Rydberg blockade on an 11-site patch of the triangular lattice, at detuning Δ = 1

11 atoms sit on a triangular grid of spacing 1 (dots are empty):
 .   1   .
   2   3   4
 5   6   7
   8   9  10
 .  11   .
A radius of 1.3 blockades 20 pairs: 1–2, 1–3, 2–3, 2–5, 2–6, 3–4, 3–6, 3–7, 4–7, 5–6, 5–8, 6–7, 6–8, 6–9, 7–9, 7–10, 8–9, 8–11, 9–10, 9–11. No such pair may be doubly excited. In units of half the Rabi frequency, H = −Σ σˣᵢ − Δk on the allowed configurations, where k counts excited atoms and Δ = 1. Bound the lowest energy E₀.

Bounds, including those on Hψ/ψ, ⟨k⟩ and the cliques' levels, are rounded outwards (lower ones down, upper ones up). Widths come from the printed bounds.

Keeping the blockade only inside the cliques {1,2,3}, {4}, {5,6,8}, {7,9,10}, {11} enlarges the space, which can only lower the energy. Each clique is then a superatom whose drive grows as √size, with lowest level −(1 + √(1 + 4×3))/2 > −2.303 and −(1 + √(1 + 4×1))/2 > −1.619, so E₀ ≥ −3×2.303 − 2×1.619 = −10.147.

Off-diagonal elements are ≤ 0, so E₀ ≥ min Hψ/ψ for any ψ > 0 (Barta). The N(k) configurations with k excitations leave at most F(k) atoms free to be excited. Take ψ = 0.94ᵏ. Then Hψ/ψ (last column) is lowest for an excited set that leaves the most free:
k | N | such a set | its free atoms | F | −k/0.94 − k − 0.94F ≥
0 | 1 | {} | {1…11} | 11 | −10.34
1 | 11 | {1} | {4…11} | 8 | −9.59
2 | 35 | {1,4} | {5,6,8,9,10,11} | 6 | −9.77
3 | 39 | {1,4,10} | {5,6,8,11} | 4 | −9.96
4 | 15 | {1,4,10,11} | {5,6} | 2 | −10.14
5 | 2 | {1,4,5,10,11} | {} | 0 | −10.32
So this ψ gives E₀ ≥ −10.34. From above, ψ = 1.2ᵏ weights the rows by N×1.44ᵏ ≈ 1, 15.8, 72.6, 116, 64.5, 12.4. The unrounded weights give ⟨k⟩ ≥ 2.9363, so E₀ ≤ −(1 + 2/1.2)⟨k⟩ ≤ −7.83.

Now let ψ be any function of k. Barta gives E₀ ≥ −10.01 if every ratio r(k) = ψ(k+1)/ψ(k) has F(k)r(k) ≤ 10.01 − k − k/r(k−1). Rounding each down:
  r(0) = 10.01/11 → 0.91
  r(1) = (10.01 − 1 − 1/0.91)/8 → 0.988
  r(2) = (10.01 − 2 − 2/0.988)/6 → 0.997
  r(3) = (10.01 − 3 − 3/0.997)/4 → 1
  r(4) = (10.01 − 4 − 4/1)/2 → 1.005
and finally 10.01 − 5 − 5/1.005 ≈ 0.035 ≥ 0. This is a tridiagonal eigenproblem with squared off-diagonals (k+1)F(k) = 11, 16, 18, 16, 10. Rayleigh's upper bound replaces F(k) by its mean (k+1)N(k+1)/N(k), giving 11, 2²×35/11 ≈ 12.7, 3²×39/35 ≈ 10.0, 4²×15/39 ≈ 6.15, 5²×2/15 ≈ 3.33.

Or each excited atom brings its own factor:
atoms | neighbours | factor | true occupation ≈
1, 11 | 1: {2,3} | 1.25 | 0.65
4, 10 | 4: {3,7} | 1.3 | 0.68
5 | 5: {2,6,8} | 0.93 | 0.34
2, 8 | 2: {1,3,5,6} | 0.54 | 0.02
3, 9 | 3: {1,2,4,6,7} | 0.39 | 0.01
7 | 7: {3,4,6,9,10} | 0.39 | 0.01
6 | 6: {2,3,5,7,8,9} | 0.93 | 0.26
Of the 103 configurations, none is worse than the first of these three:
  {2,7,8} excited, none free: −3 − 2/0.54 − 1/0.39 ≥ −9.268
  {2,4,8,10} excited, none free: −4 − 2/0.54 − 2/1.3 ≥ −9.243
  {1,5,7,11} excited, none free: −4 − 2/1.25 − 1/0.93 − 1/0.39 ≥ −9.240
So E₀ ≥ −9.268, against −10.34 with one factor.

Barta's and Rayleigh's bounds, each optimized separately, with parameters counted after symmetry and widths relative to the 3.6296 that driving provably gains below −5:
  ψ(k), from the two tridiagonal eigenvalues (5 parameters): [−10.0042, −7.9404], 57%
  a factor per excited atom (7 parameters): [−9.2161, −8.6191], 16%
  × a function of k (11 parameters): [−8.8941, −8.6227], 7.5%
  × a factor per free atom (16 parameters): [−8.6898, −8.6290], 1.7%
  × pair factors at distance 2 in the blockade graph (28 parameters): [−8.6591, −8.6292], 0.82%
  eigenvector (all 103 configurations): [−8.6297, −8.6296]

Elsewhere ψ(k) gives [−2.39, −2.24] at Δ = −4, [−7.10, −5.66] at Δ = 0, [−13.67, −11.61] at Δ = 2 and [−100.50, −100.16] at Δ = 20. For large Δ the ends approach −5Δ − 10/Δ and −5Δ − 3.33/Δ.